Choosing moments to bound the energy of a C₂₄H₁₈ dication with four hexagons in the Hubbard model

The neutral parent is C₂₄H₁₈, with the SMILES C(=C(c1ccccc1)c1ccccc1)c1cccc2ccccc12. Its 24 carbons, numbered in that order, have one π orbital each, and the 27 bonds are 1–2–…–8, 9–10–11–12–13–14, 15–16–…–24, 1–15, 2–9, 3–8, 9–14, 15–24 and 19–24. The Hamiltonian is H = −t Σ hᵢⱼ + U Σ nᵢ↑nᵢ↓, where hᵢⱼ = Σσ (c†ᵢσ cⱼσ + h.c.) hops along a bond. Here t = 1 and U = 1.5, so energies are in units of t.

E₀ is the lowest energy of this finite lattice model with 22 π electrons. Which of 10 families of constraints raise a lower bound on it most cheaply?

Bounds are rounded outwards (lower ones down, upper ones up). Unless stated otherwise, gaps and percentages come from the printed numbers.

The Hückel levels are ±2.416, ±2.269, ±2, ±1.732, ±1.540, ±1.348, ±1 (four times), ±0.832 and ±0.366, so 22 free electrons close a shell below a gap of 0.466, at a total of −32.27. With the interaction, the best determinant found gives E₀ ≤ −24.664, and a matrix-product state of bond dimension 200 gives E₀ ≤ −25.486. Their difference, 0.822, serves as the correlation energy.

A ground state makes the matrix ⟨A†B⟩ positive semidefinite for A, B in any list of operators, and has ⟨A†(Σnᵢ − 22)⟩ = 0, so the least ⟨H⟩ under these conditions is a lower bound. The first list has 1, cᵢσ, nᵢ, nᵢ↑nᵢ↓, cᵢ↑cᵢ↓, the spins Sᵢ and their adjoints. Averaging over spin rotations and the eight permutations of the atoms that preserve H leaves 957 unknown moments, and the bound is −32.274, which up to rounding is no better than dropping the interaction. No state has the optimal moments found. They make atom 19 empty, single and double with probabilities p₀ = 0.001, p₁ = 0.999 and p₂ = 0.000, for which Cauchy–Schwarz limits √(⟨h₁₈,₁₉⟩² + ⟨h₁₉,₂₀⟩² + ⟨h₁₉,₂₄⟩²) to √(8p₁)(√p₀ + √p₂) = 0.09, yet they have √(1.073² + 1.127² + 1.059²) = 1.88.

At atom 2 the equations of motion are
  [c₂↑, H] = −c₁↑ − c₃↑ − c₉↑ + 1.5n₂↓c₂↑,
  [n₂↓c₂↑, H] = 1.5n₂↓c₂↑ − (n₂↓c₁↑ − S⁻₂c₁↓ + c†₁↓c₂↑c₂↓) − (n₂↓c₃↑ − S⁻₂c₃↓ + c†₃↓c₂↑c₂↓) − (n₂↓c₉↑ − S⁻₂c₉↓ + c†₉↓c₂↑c₂↓).
They suggest some of these 10 candidates, each taken together with adjoints, spin-rotated images and i ↔ j:
- Hubbard operators: nᵢ↓cᵢ↑ on the 24 atoms
- spin-flip hops: c†ᵢ↑cⱼ↓ on the 27 bonds
- triplet pairs: cᵢ↑cⱼ↑ on the 27 bonds
- spin-dressed electrons: Sᶻᵢcⱼ↑ + S⁻ᵢcⱼ↓ on the 27 bonds
- charge-dressed electrons: nᵢcⱼ↑ on the 27 bonds
- exchange operators: Sᵢ·Sⱼ on the 27 bonds
- assisted hops: Σσ (nᵢ,−σ − ½)c†ᵢσ cⱼσ on the 27 bonds
- distant spin dressings: Sᶻᵢcₖ↑ + S⁻ᵢcₖ↓ on the 36 pairs i, k two bonds apart
- distant pairs: cᵢσ cₖσ′ on the 36 pairs i, k two bonds apart
- three-site density matrices: ρ ⪰ 0 on the 36 connected triples

Each round tries every candidate left. The table gives the share of the remaining gap that it closes, and in brackets the moments that it adds. Of those that close at least 2% and a third of the round's largest share, the best per added moment is kept. A row ends when its family is kept, and too large means over 3500 moments. Nothing tried in round 3 reaches 2%, so we stop there. Figures for sets whose bounds aren't printed use unrounded values.

candidate | round 1 | round 2 | round 3
Hubbard operators | 87% (393)
spin-flip hops | <0.1% (598) | 0% (564) | 0% (519)
triplet pairs | 0% (152) | 0% (152) | 0% (152)
spin-dressed electrons | 0% (1151) | 55% (1620)
charge-dressed electrons | 42% (1151) | 20% (1620) | too large
exchange operators | 0% (672) | 0% (672) | too large
assisted hops | 31% (2362) | too large | too large
distant spin dressings | 0% (1779) | too large | too large
distant pairs | 0% (954) | 0% (909) | too large
three-site density matrices | 64% (1674) | 18% (1554) | too large

round | added | moments | largest block | seconds for the kept set | E₀ ≥ | gap/correlation energy
1 | Hubbard operators | 1350 | 32 | 1.8 | −26.350 | 105%
2 | spin-dressed electrons | 2970 | 66 | 13 | −25.877 | 48%

The spin-dressed electrons work together with the Hubbard operators: they raise the bound by under 0.001 in round 1, but by 0.473 in round 2. Once the Hubbard operators are in, the gain from three-site density matrices falls from 4.369 to 0.157.

Here are some uncertified moments of the optima found, beside the symmetry-averaged trial state's. Spin correlations are left out where the energy needn't fix them yet.

moment | round 1 | round 2 | trial state
⟨n₁⟩ | 0.856 | 0.809 | 0.786
⟨n₂⟩ | 0.860 | 0.814 | 0.774
⟨n₃⟩ | 0.935 | 0.944 | 0.953
⟨n₄⟩ | 0.919 | 0.928 | 0.929
⟨n₅⟩ | 0.939 | 0.964 | 0.976
⟨n₆⟩ | 0.918 | 0.918 | 0.919
⟨n₁₅⟩ | 0.906 | 0.885 | 0.878
⟨n₁↑n₁↓⟩ | 0.089 | 0.094 | 0.108
⟨n₂↑n₂↓⟩ | 0.109 | 0.116 | 0.117
⟨n₃↑n₃↓⟩ | 0.151 | 0.170 | 0.189
⟨n₄↑n₄↓⟩ | 0.123 | 0.146 | 0.165
⟨n₅↑n₅↓⟩ | 0.143 | 0.169 | 0.188
⟨n₆↑n₆↓⟩ | 0.127 | 0.144 | 0.162
⟨n₁₅↑n₁₅↓⟩ | 0.138 | 0.145 | 0.155
⟨h₁₂⟩ | 1.138 | 1.023 | 0.955
⟨h₁,₁₅⟩ | 1.090 | 1.186 | 1.258
⟨h₂₃⟩ | 0.888 | 0.949 | 0.958
⟨h₃₄⟩ | 1.102 | 1.081 | 1.085
⟨h₄₅⟩ | 1.291 | 1.331 | 1.354
⟨h₅₆⟩ | 1.228 | 1.229 | 1.240
⟨h₁₅,₁₆⟩ | 1.067 | 0.993 | 0.948
⟨S₁·S₂⟩ | – | −0.133 | −0.107
⟨S₁·S₁₅⟩ | – | −0.202 | −0.201
⟨S₂·S₃⟩ | – | −0.123 | −0.107
⟨S₃·S₄⟩ | – | −0.169 | −0.146
⟨S₄·S₅⟩ | – | −0.259 | −0.239
⟨S₅·S₆⟩ | – | −0.221 | −0.199

With the multipliers checked in interval arithmetic, the families kept give −25.877 ≤ E₀ ≤ −25.486.